Quantum Max Cut on a pair of 5-rings joined by one bond

On 10 qubits, hᵢⱼ = (1 − SWAPᵢⱼ)/2 projects on a singlet. Bound the top eigenvalue λ of Σ hᵢⱼ over the 11 edges 1–2, 1–5, 1–6, 2–3, 3–4, 4–5, 6–7, 6–10, 7–8, 8–9, 9–10.

Bounds are rounded outwards (lower ones down, upper ones up). Percentages come from the printed bounds, and the share of λ that the matching achieves is rounded down.

Any state's score bounds λ from below. A maximum cut, {1,3,5,7,9,10} | {2,4,6,8}, misses 1–5, 9–10, and scores 9/2 as a product state. Singlets on the matching 1–6, 2–3, 4–5, 7–8, 9–10 leave 1/4 on the other edges, and score 5 + 6/4 = 6.5.

From above, a star of d edges has Σh ≤ (d+1)/2, so the positive parts of 2⟨h⟩ − 1 form a fractional matching. Its dual, yᵢ + yⱼ ≥ 1 with y = 1/2 on every vertex, gives λ ≤ (11 + 5)/2 = 8.

Squares of Hermitian operators are nonnegative, and expand by h² = h and {hᵢⱼ, hᵢₖ} = (hᵢⱼ + hᵢₖ − hⱼₖ)/2. Images are under the 8 symmetries generated by (7 10)(8 9), (2 5)(3 4) and (1 6)(2 7)(3 8)(4 9)(5 10).
  (2 − (h₁,₂ + h₁,₅ + h₁,₆))² = 4 − 2(h₁,₂ + h₁,₅ + h₁,₆) − 0.5(h₂,₅ + h₂,₆ + h₅,₆), weight 3, 2 images
  (3 − 2(h₁,₂ + h₂,₃))² = 9 − 6(h₁,₂ + h₂,₃) − 2h₁,₃, weight 1, 4 images
  (3 − 2(h₂,₃ + h₃,₄))² = 9 − 6(h₂,₃ + h₃,₄) − 2h₂,₄, weight 1, 4 images
The weighted sum is ≥ 0, with constant 2×3×4 + 4×9 + 4×9 = 96. Dropping non-edges, each coefficient of −h should reach 12:
  1–2, 1–5, 6–7, 6–10: 3×2 + 6 = 12
  1–6: 2×3×2 = 12
  2–3, 4–5, 7–8, 9–10: 2×6 = 12
  3–4, 8–9: 2×6 = 12
So λ ≤ 96/12 = 8.

Diagonalization certifies 7.00992 ≤ λ ≤ 7.00993. Measured from the lower end, the stars are 14% off and these squares 14%. At level k of a hierarchy, a semidefinite program finds the best sum of squares of degree-k polynomials in Paulis or swaps:
  Pauli level 1 (12 moments): λ ≤ 9.5677, 36% off
  swap level 1 (121 moments): λ ≤ 7.1693, 2.3% off
  Pauli level 2 (121 moments, 0.1 s): λ ≤ 7.0313, 0.30% off
  swap level 1 plus products of two edges (251 moments, 0.2 s): λ ≤ 7.00993, <0.001% off

Uncertified ⟨h⟩ at swap level 1 (in brackets, the top eigenstate), for one edge of each symmetry class: 0.52 (0.41) on 1–2, 0.77 (0.86) on 1–6, 0.80 (0.93) on 2–3, 0.57 (0.39) on 3–4. The relaxation puts 4.087 on the 10 pairs within {1…5}, where a total spin ≥ 1/2 allows (5 − 1)(5 + 3)/8 = 4. That constraint with its symmetry images gives 7.1018, closing 42% of the gap. Summed before rounding, the relaxation puts 3.200 on 1–2, 1–5, 2–3, 3–4, 4–5, whose top eigenvalue is ≈ 3.118. That constraint with its symmetry images gives 7.1179, closing 32% of the gap.

Total spin 5 scores 0. For each lower total spin S, the top eigenvalue, and its bound from swap level 1 with ⟨hS²⟩ = S(S+1)⟨h⟩ imposed:
  S = 4, irrep [9,1], dimension 10 − 1 = 9: x/2 ≈ 2.396, where x² − 5x + 1 = 0; bound 2.401
  S = 3, irrep [8,2], dimension 45 − 10 = 35: 4.086; bound 4.393
  S = 2, irrep [7,3], dimension 120 − 45 = 75: 5.692; bound 5.972
  S = 1, irrep [6,4], dimension 210 − 120 = 90: 6.692; bound 6.973
  S = 0, irrep [5,5], dimension 252 − 210 = 42: 7.010; bound 7.147
Only S = 0 has a bound reaching λ.

By the printed squares alone, the matching achieves 6.5/8 ≥ 81.2% of λ.